Free energy of the Ising model with couplings of both signs in a field on the Union Jack lattice with two types of bond

The infinite Union Jack lattice has sites A and B in each cell (x,y). With a bare letter meaning cell 0, the bonds of type 1 are the translates of A–B, A–B(−1,0), A–B(0,−1) and A–B(−1,−1); those of type 2 are the translates of A–A(1,0) and A–A(0,1). Each site has a spin + or −, and δᵢⱼ is 1 for equal spins and 0 otherwise, while uᵢ is 1 for + and 0 for −. The Boltzmann weight has a factor (4/5)^δᵢⱼ for each bond of type 1, 2^δᵢⱼ for each bond of type 2 and (5/2)^uᵢ for each site. Up to a shift of the energy's zero, that is H = −ΣJσᵢσⱼ − hΣσᵢ with βJ₁ = −0.112, βJ₂ = 0.347 and βh = 0.458. Z sums these weights on a box of N sites with free boundaries. Bound p = lim (ln Z)/N, which is −βf per site.

Bounds are rounded outwards (lower ones down, upper ones up). Gaps and percentages come from the printed numbers, unless stated otherwise.

Give the states +, − independent probabilities (28/29, 1/29) on A; (9/17, 8/17) on B. By Gibbs–Bogoliubov, p is at least any state's entropy plus its mean log weight, here 0.4207 + 1.0548 ln(4/5) + 0.9334 ln 2 + 0.7475 ln(5/2), so p ≥ 1.5172.

Order the sites by y, then x, then letter, and write the weight as a product of one factor W per site, which depends on that site and on a few earlier ones, its shield. Summing over the last site turns its W into a number R(shield), and so on backwards, so each site multiplies Z by between min R and max R. Moving a positive factor from some sites in one W to their translates in another leaves p unchanged, and can make R more even. Each site is numbered 0, and its shield 1, 2, … is the first k of its list, but always includes those before the semicolon, with which it interacts.
A: B(−1,0), A(−1,0), B(0,−1), A(0,−1), B(−1,−1); A(1,−1), B(1,−1), A(2,−1), B(2,−1), B(−2,0), A(3,−1)
B: A; A(1,−1), B(−1,0), B(1,−1), B(0,−1), A(2,−1), A(−1,0), B(2,−1), B(−2,0), A(3,−1), A(−2,0)

With nothing moved, only the sites that interact with site 0 matter.
A: W = (4/5)^(δ₀₁ + δ₀₃ + δ₀₅) · 2^(δ₀₂ + δ₀₄) · (5/2)^u₀. The 32 sums run from R(−−−−−) = 5/2 + 256/125 = 1137/250 to R(−+−+−) = 10 + 64/125 = 1314/125.
B: W = (4/5)^δ₀₁ · (5/2)^u₀, so R(+) = 2 + 1 = 3, R(−) = 5/2 + 4/5 = 33/10.
Hence 1137/250 × 3 ≤ e^(2p) ≤ 1314/125 × 33/10, and 1.306 ≤ p ≤ 1.774.

At k = 1, move factors from 2 of A to 0 of A; 4 of A to 0 of A; 1 of A to 0 of B; 3 of A to 0 of B; 5 of A to 0 of B and 1 of B to 0 of A.
A: W = (4/5)^(δ₀₁ + δ₀₃ + δ₀₅) · 2^(δ₀₂ + δ₀₄) · (5/2)^u₀ · (3/2)^(2u₀ − u₂ − u₄) · (9/8)^(u₁ + u₃ + u₅) · (15/16)^u₀. The 32 sums run from R(+++−+) = 5.126 + 1.898 = 7.024 to R(−+−+−) = 9.375 + 0.228 = 9.603.
B: W = (4/5)^δ₀₁ · (5/2)^u₀ · (8/9)^(3u₀) · (16/15)^u₁, so R(+) = 1.498 + 1.067 = 2.565, R(−) = 1.756 + 0.800 = 2.556.
Hence, rounding outwards, 7.024 × 2.555 ≤ e^(2p) ≤ 9.603 × 2.565, and 1.443 ≤ p ≤ 1.603.

Next, arbitrary moved factors are optimized for each side separately, the lower one by a local search. The upper bound is then the Markov entropy decomposition, which replaces the entropy per site by that of a site given its shield. Gaps are relative to Δ = p − 1.2747, the gain over uniformly random states, which is 0.247 at the midpoint of the best bounds.
k | shield states | p ≥ | p ≤ | gap/Δ | time
1 | 34 | 1.519 | 1.536 | 6.9% | 0.2 s
2 | 36 | 1.519 | 1.536 | 6.9% | 0.2 s
3 | 40 | 1.519 | 1.533 | 5.7% | 0.2 s
4 | 48 | 1.519 | 1.532 | 5.3% | 0.2 s
5 | 64 | 1.5204 | 1.5305 | 4.1% | 0.2 s
7 | 256 | 1.5210 | 1.5228 | 0.73% | 0.4 s
9 | 1,024 | 1.52117 | 1.52165 | 0.19% | 2 s
11 | 4,096 | 1.52127 | 1.52150 | 0.093% | 29 s

The Bethe approximation, 1.52078, lies 0.20% of Δ below the best lower bound. At k = 7, the upper bound is 1.774 with nothing moved, 1.5494 with one-site factors, 1.5248 with pairs, 1.5229 with triples and 1.5228 with four-site factors, as with all factors. Leaving one site that doesn't interact with site 0 out of a k = 7 shield raises the unrounded upper bound by these shares of Δ: for A, A(1,−1) 2.8%, B(1,−1) 0.23%; for B, A(1,−1) 0.38%, B(−1,0) 0.54%, B(1,−1) 0.54%, B(0,−1) 0.56%, A(2,−1) under 0.001%, A(−1,0) 0.046%.

The local distribution that attains the k = 11 upper bound has, uncertified, ⟨δᵢⱼ⟩ = 0.511 on type 1, ⟨δᵢⱼ⟩ = 0.923 on type 2 and ⟨uᵢ⟩ = 0.739, against 0.527, 0.933 and 0.747 in the product state. With the weight (5/2)^(uᵢ) changed to w^(uᵢ), w = 50/21 gives p ≤ 1.48560 and w = 21/8 gives p ≤ 1.55774. As p is convex in ln w, with slope ⟨uᵢ⟩, chords to p ≥ 1.52127 prove 0.731 ≤ ⟨uᵢ⟩ ≤ 0.748, averaged over sites.